Closed-form bounds for a C₂₃H₁₇ radical with four hexagons in the Hubbard model

The molecule is C₂₃H₁₇, with the SMILES [CH2]C=C1C=CC2=C3C(=CC(C=CC4=CC=CC=C4)=C2)C=CC=C13. Its 23 carbons, numbered in that order, have one π orbital each, and the 26 bonds are 1–2–…–18, 20–21–22–23, 3–23, 6–19, 7–23, 8–20, 10–19 and 13–18. The Hamiltonian is H = −t Σ hᵢⱼ + U Σ nᵢ↑nᵢ↓, where hᵢⱼ = Σσ (c†ᵢσ cⱼσ + h.c.) hops along a bond. Here t = 1 and U = 12, so energies are in units of t.

We bracket E₀, the lowest energy of this finite lattice model with 23 π electrons, from the bond graph and its spectrum. Working figures are rounded, while bounds come from interval arithmetic.

Bounds are rounded outwards (lower ones down, upper ones up), and working figures to the nearest. Gaps and percentages come from the printed bounds.

The graph is bipartite, with the 12 atoms 1, 3, 5, 7, 9, 11, 13, 15, 17, 19, 20 and 22 on one sublattice and 11 on the other, so by Lieb's theorem the ground state has spin 1/2. Its adjacency matrix A has one zero eigenvalue, and the others are ±x, where y = x² solves y¹¹ − 26y¹⁰ + 289y⁹ − … − 252 = 0. So x = 2.5013, 2.1654, 1.9679, 1.7667, 1.5355, 1.2810, 1.0955, 1 (twice), 0.7818 and 0.5004. Dropping the repulsion gives E₀ ≥ −2Σx ≥ −31.192.

Langer and Mattis's bound splits H − 69 by spin, into two copies of Tσ + 3Σsᵢ(nᵢσ − ½), where Tσ is one spin's hopping and sᵢ = 2nᵢ,−σ − 1 = ±1 is conserved. With s the diagonal matrix of those signs, each is at least −½tr√(A² + 9 − 3(As + sA)). Changing sign on one sublattice reverses only the last term, so by concavity it can be dropped:
E₀ ≥ 69 − tr√(A² + 9) ≈ 69 − 2(3.9060 + 3.6999 + 3.5878 + 3.4816 + 3.3701 + 3.2620 + 3.1938 + 2×3.1623 + 3.1002 + 3.0414) − 3 = −7.9348, and the certified bound is E₀ ≥ −7.935.

Counting closed walks avoids the eigenvalues. From tr A² = 52, Jensen's inequality gives E₀ ≥ 69 − 23√(52/23 + 9) ≥ −8.182. The graph has 26 bonds, 36 two-bond paths, 50 three-bond paths, seven three-armed stars and four 6-cycles, so tr A⁴ = 2×26 + 4×36 = 196 and tr A⁶ = 2×26 + 12×36 + 6×50 + 12×7 + 12×4 = 916. The Gauss rule with these moments of y = x² has nodes at the roots of 451y² − 2719y + 2304, 1.020 and 5.009, with weights 15.845 and 7.155. It can only overestimate √(y + 9), whose fourth derivative is negative, so E₀ ≥ −7.937, which recovers 99% of the 0.247 that Jensen lost.

For upper bounds, let the two spins fill the negative levels of −A with opposite staggered potentials ±Δ. At Δ = 5.8, with ω = √(x² + Δ²), each eigenvalue ±x contributes −x²/ω to the hopping energy and Δ/ω to the total staggered moment.

x | eigenvalues | ω | x²/ω | Δ/ω
2.5013 | 2 | 6.3164 | 0.9905 | 0.9182
2.1654 | 2 | 6.1910 | 0.7574 | 0.9368
1.9679 | 2 | 6.1248 | 0.6323 | 0.9470
1.7667 | 2 | 6.0631 | 0.5148 | 0.9566
1.5355 | 2 | 5.9998 | 0.3930 | 0.9667
1.2810 | 2 | 5.9398 | 0.2763 | 0.9765
1.0955 | 2 | 5.9026 | 0.2033 | 0.9826
1.0000 | 4 | 5.8856 | 0.1699 | 0.9855
0.7818 | 2 | 5.8525 | 0.1044 | 0.9910
0.5004 | 2 | 5.8215 | 0.0430 | 0.9963
0.0000 | 1 | 5.8000 | 0.0000 | 1.0000

The hopping energy is −8.5096, and the moment per atom is m = 0.96893. Each atom's double occupancy is (1 − mᵢ²)/4, and uneven moments only lower the total, so this spin-density wave's repulsion is at most 69(1 − m²) ≈ 4.2211, and E₀ ≤ −4.288. A self-consistent unrestricted determinant reaches −4.292, with |n↑ − n↓| = 0.99 (1), 0.97 (2, 4, 5, 9, 11, 12, 14, 15, 16, 17, 18, 19, 20, 21, 22) and 0.96 (3, 6, 7, 8, 10, 13, 23) on the atoms in brackets.

A product of singlets puts the six-electron ground state on the hexagons {3, 4, 5, 6, 7, 23} and {13, 14, 15, 16, 17, 18} (at most −1.3998 each) and the two-electron one on 1–2, 8–20, 10–19, 11–12 and 21–22 (6 − √40 = −0.3246 each), and leaves one electron on atom 9. The other nine bonds average to zero, so E₀ ≤ −4.422.

With the product of singlets, −7.935 ≤ E₀ ≤ −4.422, a gap of 79% of that state's binding energy from separate atoms. Redoing the closed-form constructions at other U gives:

U | E₀ ≥ | ≤ spin-density wave | ≤ product of singlets | gap to the best of these
0.5 | −28.590 | −28.321 | −23.378 | 0.95%
1 | −26.276 | −25.458 | −21.009 | 3.2%
2 | −22.411 | −19.808 | −16.999 | 13%
4 | −16.947 | −11.958 | −11.479 | 42%
8 | −10.966 | −6.353 | −6.456 | 70%
16 | −6.164 | −3.230 | −3.351 | 84%